Three-spin clusters in a Heisenberg magnet on a graph of five sites and five bonds

Site i has spin sᵢ and spin vector Sᵢ (ħ = 1). Enclose the lowest eigenvalue E₀ of
  (a) H = 3S₁·S₂ + 3S₁·S₃ + 2S₂·S₄ + 2S₃·S₄ + 3S₄·S₅, with all spins 1/2
  (b) H = S₁·S₂ + 2S₁·S₃ + S₂·S₄ + 4S₃·S₄ + 2S₄·S₅, with all spins 1/2

Bounds are rounded outwards (lower ones down, upper ones up). Percentages come from the rounded numbers as printed.

(a) Giving each term its own lowest eigenvalue, E₀ ≥ −39/4. On the doublets of three spins ½, the swaps 2Sᵢ·Sⱼ + ½ act as reflections in mirrors 60° apart. So a cluster with couplings u, v, w has the levels −(u + v + w)/4 ± R/2, with R² = u² + v² + w² − uv − uw − vw, and a quartet at (u + v + w)/4. Split H into these parts:
  3S₁·S₂ + 3S₁·S₃ has R² = 9 + 9 − 9 = 9, minimum −3
  (1/2)S₂·S₄ + (1/2)S₃·S₄ has R² = 1/4 + 1/4 − 1/4 = 1/4, minimum −1/2
  (3/2)S₂·S₄ + (3/2)S₄·S₅ has R² = 9/4 + 9/4 − 9/4 = 9/4, minimum −3/2
  (3/2)S₃·S₄ + (3/2)S₄·S₅ has R² = 9/4, minimum −3/2
The shared terms add up: 1/2 + 3/2 = 2 for S₂·S₄, S₃·S₄; 3/2 + 3/2 = 3 for S₄·S₅. So E₀ ≥ −13/2 = −6.5.

For an upper bound, take −2a + 2b − c, where a = (1,2)(3,4), b = (1,3)(4,5), c = (1,5)(2,3) are products of singlets (↑↓ − ↓↑)/√2, with the free spin up. Between two of them, Sᵢ·Sⱼ is −3/4 or 3/4 times the overlap if their bonds link i to j in an odd or even number of steps, and otherwise 0. So
  ⟨a|H|a⟩ = (3/4)(−3 − 2) = −15/4
  ⟨a|b⟩ = −1/4, ⟨a|H|b⟩ = (−3/16)(−3 − 3 − 2 − 2 − 3) = 39/16
  ⟨a|c⟩ = −1/4, ⟨a|H|c⟩ = (−3/16)(−3 + 3 + 2 − 2 + 3) = −9/16
  ⟨b|H|b⟩ = (3/4)(−3 − 3) = −9/2
  ⟨b|c⟩ = 1/4, ⟨b|H|c⟩ = (3/16)(3 − 3 + 2 − 2 − 3) = −9/16
  ⟨c|H|c⟩ = (3/4)(0) = 0
and ⟨H⟩ = [4·(−15/4) − 8·(39/16) + 4·(−9/16) + 4·(−9/2) − 4·(−9/16)]/[4 − 8·(−1/4) + 4·(−1/4) + 4 − 4·(1/4) + 1] = −35/6 ≤ −5.8333.

Hence −6.5 ≤ E₀ ≤ −5.8333, a gap of 11% of the trial energy's depth below the spectrum's mean (at 0). Numerically (uncertified) E₀ ≈ −5.8827, so the lower bound has 93% of the slack.

(b) Term by term, E₀ ≥ −15/2. Split H into these parts:
  S₁·S₂ + S₁·S₃ has R² = 1 + 1 − 1 = 1, minimum −1
  S₁·S₃ + S₃·S₄ has R² = 1, minimum −1
  S₂·S₄ + S₃·S₄ has R² = 1, minimum −1
  2S₃·S₄ + 2S₄·S₅ has R² = 4 + 4 − 4 = 4, minimum −2
Here 1 + 1 = 2 for S₁·S₃; 1 + 1 + 2 = 4 for S₃·S₄. So E₀ ≥ −5.

For an upper bound, take 3a − 2b + c, where a = (1,2)(3,4), b = (1,3)(4,5), c = (1,5)(2,4). So
  ⟨a|H|a⟩ = (3/4)(−1 − 4) = −15/4
  ⟨a|b⟩ = −1/4, ⟨a|H|b⟩ = (−3/16)(−1 − 2 − 1 − 4 − 2) = 15/8
  ⟨a|c⟩ = 1/4, ⟨a|H|c⟩ = (3/16)(−1 − 2 − 1 − 4 − 2) = −15/8
  ⟨b|H|b⟩ = (3/4)(−2 − 2) = −3
  ⟨b|c⟩ = −1/4, ⟨b|H|c⟩ = (−3/16)(−1 − 2 − 1 − 4 − 2) = 15/8
  ⟨c|H|c⟩ = (3/4)(−1) = −3/4
and ⟨H⟩ = [9·(−15/4) − 12·(15/8) + 6·(−15/8) + 4·(−3) − 4·(15/8) − 3/4]/[9 − 12·(−1/4) + 6·(1/4) + 4 − 4·(−1/4) + 1] = −9/2 = −4.5.

Hence −5 ≤ E₀ ≤ −4.5, a gap of 11% of the trial energy's depth below the spectrum's mean (at 0). Numerically E₀ ≈ −4.5049, so the lower bound has over 99% of the slack.